Band minimum with Rashba spin–orbit coupling and a Zeeman term, in a hexagonal lattice with plane group p6

A spin-½ particle in the infinite plane has H = p² + 0.6 p₁σy − 0.6 p₂σx + 0.2 σz + V, where p₁ and p₂ are the components of −i∇ along ∇x and across it (on the side of ∇y), and

V = 0.6 C₁ − 0.4 C₂ − 0.4 C₃
C₁ = cos(2x − y) + cos(x − 2y) + cos(x + y)
C₂ = cos 2x + cos 2y + cos(2x − 2y)
C₃ = cos(3x − y) + cos(2x − 3y) + cos(x + 2y)

The coordinates are the phases bᵢ·r of the cell's reciprocal basis, so ∇² = ∂x² + ∂x∂y + ∂y², with energies in units of ħ²b₁²/2m. Reciprocal vectors G = (h, j) have integer entries, and |G|² = h² + hj + j². Bound its least energy E₁ over all Bloch vectors.

Bounds are rounded outwards (lower ones down, upper ones up), and squared distances are rounded up. Percentages come from the printed numbers.

Term by term V ≥ −(0.6×3 + 0.4×3 + 0.4×3) = −4.2, and subdividing the cell proves V ≥ v = −1.72. First bound E₀, the least energy of p² + V, whose eigenfunction is positive and so fully symmetric.

function | t = p² | mean square
f₁ = 1 | 0 | 1
f₂ = cos x + cos y + cos(x − y) | 1 | 3/2
f₃ = cos(2x − y) + cos(x − 2y) + cos(x + y) | 3 | 3/2
f₄ = cos 2x + cos 2y + cos(2x − 2y) | 4 | 3/2
f₅ = cos(3x − y) + cos(2x − 3y) + cos(x + 2y) | 7 | 3/2
f₆ = cos(3x − 2y) + cos(2x + y) + cos(x − 3y) | 7 | 3/2
f₇ = cos 3x + cos 3y + cos(3x − 3y) | 9 | 3/2
f₈ = cos(4x − 2y) + cos(2x − 4y) + cos(2x + 2y) | 12 | 3/2
f₉ = cos(4x − y) + cos(3x − 4y) + cos(x + 3y) | 13 | 3/2
f₁₀ = cos(4x − 3y) + cos(3x + y) + cos(x − 4y) | 13 | 3/2
f₁₁ = cos 4x + cos 4y + cos(4x − 4y) | 16 | 3/2
f₁₂ = cos(5x − 2y) + cos(3x − 5y) + cos(2x + 3y) | 19 | 3/2

C₁f₁ = f₃
C₂f₁ = f₄
C₃f₁ = f₅
Vf₁ = 0.6 f₃ − 0.4 f₄ − 0.4 f₅
C₁f₃ = (3/2) f₁ + f₃ + f₇ + (1/2) f₈
C₂f₃ = f₂ + (1/2) f₅ + (1/2) f₆ + (1/2) f₉ + (1/2) f₁₀
C₃f₃ = (1/2) f₂ + (1/2) f₄ + (1/2) f₆ + (1/2) f₁₀ + (1/2) f₁₁ + (1/2) f₁₂
Vf₃ = 0.9 f₁ − 0.6 f₂ + 0.6 f₃ − 0.2 f₄ − 0.2 f₅ − 0.4 f₆ + 0.6 f₇ + 0.3 f₈ − 0.2 f₉ − 0.4 f₁₀ − 0.2 f₁₁ − 0.2 f₁₂

Orthogonal to f₁ and f₃, p² + V ≥ t + v ≥ 1 − 1.72 = −0.72. So E = −0.82 is a lower bound if the Schur complement of p² + V − E on f₁ and f₃ is nonnegative. Each other function lowers that by at most the product of its couplings over t + v − E, which leaves [[a, b], [b, c]], with
a = 0.82 − 0.24/3.1 − 0.24/6.1 ≥ 0.7032
c = 6.63 − 0.54/0.1 − 0.06/3.1 − 0.3/6.1 − 0.54/8.1 − 0.135/11.1 − 0.3/12.1 − 0.06/15.1 − 0.06/18.1 ≥ 1.0505
|b| = |0.9 − 0.12/3.1 − 0.12/6.1| ≤ 0.8417
As a > 0 and ac ≥ b², E₀ ≥ −0.82. From above, f₁ + u f₃ has energy (1.8 u + 5.4 u²)/(1 + 1.5 u²), and u = −0.16 gives E₀ ≤ −0.144. More functions give −0.2431 ≤ E₀ ≤ −0.2430.

Without V the least energy is min [p² − √(0.36 p² + 0.04)] = −0.2, so E₁ ≥ −1.920. Multiplying the minimizing spinor plane wave by that eigenfunction gives E₁ ≤ E₀ − 0.2 ≤ −0.443. Completing squares, H = (p₁ + 0.3σy)² + (p₂ − 0.3σx)² − 0.18 + 0.2σz + V. A gauge field, even a matrix one, can't bring the kinetic energy below that of the spinor's modulus, so this diamagnetic inequality gives E₁ ≥ E₀ − 0.18 − 0.2 ≥ −0.624. Or give a share s of p² to the spin terms and the rest to V, and add the two parts' least energies. These rows include the best of s = 0.1, 0.2, …, 0.9:

s | spin part ≥ | lattice part ≥ | E₁ ≥
0.2 | −0.473 | −0.297 | −0.770
0.4 | −0.270 | −0.378 | −0.648
0.6 | −0.217 | −0.514 | −0.731

V's symmetries, with the spin turned to match, leave 1/6 of the zone, a triangle with corners Γ = (0, 0), K′ = (2/3, −1/3) and K = (1/3, 1/3). Keep 218 spinor waves, and use H ≥ p² − 0.6 |p| − 1.92 on the rest, with |p| ≥ |G| − max |k|, in a Schur complement at energy 0.4, to get a lower matrix. Cut the domain into cells, and let μ be the lower matrix's least eigenvalue at k, which is at most the lowest band there. For any point c, μ − |k − c|² is concave in k, so its least value at the corners bounds the whole cell. With rounded entries, eight triangles give E₁ ≥ −0.473:

corners | μ there | c | squared distance to c | least difference
Γ, (1/6, −1/12), (1/12, 1/12) | −0.466, −0.463, −0.463 | (0.07, 0) | 0.005, 0.009, 0.009 | −0.472
(1/12, 1/12), (1/6, −1/12), (1/6, 1/6) | −0.463, −0.463, −0.448 | (0.17, 0.01) | 0.007, 0.010, 0.025 | −0.473
(1/6, −1/12), (1/3, −1/6), (1/6, 1/6) | −0.463, −0.448, −0.448 | (0.19, 0) | 0.010, 0.025, 0.025 | −0.473
(1/6, 1/6), (1/3, −1/6), (1/3, 1/12) | −0.448, −0.448, −0.428 | (0.25, 0) | 0.021, 0.021, 0.021 | −0.469
(1/6, 1/6), (1/3, 1/12), K | −0.448, −0.428, −0.373 | (0.17, 0.17) | 0.001, 0.021, 0.081 | −0.454
(1/3, −1/6), (1/2, 0), (1/3, 1/12) | −0.448, −0.403, −0.428 | (0.33, −0.08) | 0.008, 0.049, 0.028 | −0.456
(1/3, −1/6), K′, (1/2, 0) | −0.448, −0.373, −0.403 | (0.37, −0.13) | 0.005, 0.070, 0.051 | −0.454
(1/3, 1/12), (1/2, 0), K | −0.428, −0.403, −0.373 | (0.33, 0.1) | 0.001, 0.022, 0.056 | −0.429

Ritz's value at Γ gives E₁ ≤ −0.465708. The slack is the distance to the best upper bound, as a share of E₀ − E₁ ≈ 0.223. Now bisect the worst cell repeatedly, each half keeping its parent's bound if that is better. Here the corner values and distances aren't rounded.

method | E₁ ≥ | slack | time
diamagnetic | −0.624 | 71% | –
sharing, s = 0.4 | −0.648 | 82% | –
one triangle | −0.524 | 26% | 37 ms
eight triangles | −0.4716 | 2.6% | 0.4 s
30 triangles | −0.465790 | 0.037% | 1.8 s

So −0.465790 ≤ E₁ ≤ −0.465708. The spin terms gain between 1.11 and 1.12 times what they do without V. At other couplings:

spin–orbit terms times | E₀ − E₁ | without V | a near-best k
0.5 | [0.205, 0.206] | 0.200 | (0, 0)
1 | [0.222, 0.223] | 0.200 | (0, 0)
1.5 | [0.296, 0.297] | 0.252 | (0.44, 0)